The magnetization curve of the spin-1 Heisenberg asymmetric sawtooth chain

Each cell n ∈ ℤ has spins aₙ and bₙ of length 1 (ħ = 1), and

H = H₀ − h Sᶻ_total, with H₀ = Σₙ [aₙ·bₙ + 1.5 bₙ·aₙ₊₁ + 0.25 aₙ·aₙ₊₁].

Bound M, the ground state's Sᶻ per cell, for h ≥ 0.

Bounds on energies, M and h are rounded outwards (lower ones down, upper ones up). Widths come from the printed bounds.

Let e(h) be the ground-state energy per cell. At h = 2.8, the translates of

K = 0.5 a₁·b₁ + 0.5 a₂·b₂ + 1.5 b₁·a₂ + 0.25 a₁·a₂ − 0.5 aᶻ₁ − 2.3 aᶻ₂ − 2.5 bᶻ₁ − 0.3 bᶻ₂

add up to H. The lowest sectors of K begin at −4.438 for total Sᶻ = 0 (19 states), −4.521 for 1 (16), −4.528 for 2 (10) and −4.230 for 3 (4). So e(2.8) ≥ −4.528.

Below, L ≤ e comes in the same way from clusters of up to seven spins, with optimized weights. These are separate certificates, which are not printed, and L(2.8) = −4.408 improves on the bound from K. A matrix-product state with ⟨H₀⟩ ≤ ε and magnetization m (both rounded safely) gives e ≤ U = ε − hm, rounded up. Reversing all spins shows that M ≥ 0 for h > 0. A ground state at h is a trial state at h′, so (h′ − h)M ≤ U(h) − L(h′), and the best h′ on each side gives the last column. A cluster certificate proves M = 2 for h > 5.001.

h | ε | m | U | L | proved M
0 | −3.3612 | 0 | −3.3612 | −3.401 | within ±0.13
0.4 | −3.3444 | 0.0564 | −3.3669 | −3.417 | 0 to 0.23
0.8 | −3.2901 | 0.1461 | −3.4069 | −3.464 | 0.007 to 0.33
1.2 | −3.1765 | 0.2588 | −3.487 | −3.548 | 0.08 to 0.46
1.6 | −2.9888 | 0.3925 | −3.6168 | −3.669 | 0.19 to 0.60
2 | −2.726 | 0.5383 | −3.8026 | −3.857 | 0.33 to 0.73
2.4 | −2.3807 | 0.6951 | −4.0489 | −4.094 | 0.47 to 0.90
2.8 | −1.9254 | 0.8699 | −4.3611 | −4.408 | 0.66 to 1.04
3.2 | −1.5461 | 1 | −4.7461 | −4.776 | 0.84 to 1.18
3.6 | −0.9266 | 1.1808 | −5.1774 | −5.216 | 1.00 to 1.35
4 | −0.289 | 1.3488 | −5.6842 | −5.715 | 1.17 to 1.50
4.4 | 0.3574 | 1.5027 | −6.2544 | −6.281 | 1.34 to 1.64
4.8 | 1.2618 | 1.6985 | −6.891 | −6.908 | 1.52 to 1.90
5.2 | 2.75 | 2 | −7.65 | −7.65 | 2

The trial magnetization rises at every step of this grid until it saturates.

At h = 2.4, the rows 2 and 2.8 give (−3.857 + 4.0489)/0.4 ≤ M ≤ (−4.0489 + 4.408)/0.4. That interval depends on the cluster (a run of sites in the order a₁, b₁, a₂, …) as follows. The row a₁…b₂ beats the −4.528 of K on the same cluster, because K has simple weights in place of the optimal ones.

best of up to three clusters of each length, by the sum of both L | L(2) | L(2.8) | M(2.4) | width, as a part of saturation | time
a₁b₁a₂ | −4.231 | −4.672 | 0 to 1.56 | 78% | 0.05 s
a₁…b₂ | −3.979 | −4.488 | 0.17 to 1.10 | 47% | 0.1 s
a₁…a₃ | −3.901 | −4.454 | 0.36 to 1.02 | 33% | 0.3 s
b₁…a₄ | −3.867 | −4.413 | 0.45 to 0.92 | 24% | 0.6 s
first table (up to 7 spins) | −3.857 | −4.408 | 0.47 to 0.90 | 22% | 2 s

The rounded table can't prove an exactly flat plateau, but it limits how wide one can be. A state of magnetization M has ⟨H₀⟩ ≥ L + hM for every row of the first table. To be a ground state it must lie at or below every trial energy, which is possible only between the fields listed here for chosen values of M.

M | ⟨H₀⟩ ≥ | lowest h | highest h
0 | −3.401 | 0 | (−3.2901 + 3.401)/0.1461 ≤ 0.76
1 | −1.576 | (−1.576 + 1.9254)/(1 − 0.8699) ≥ 2.68 | (−0.9266 + 1.576)/(1.1808 − 1) ≤ 3.60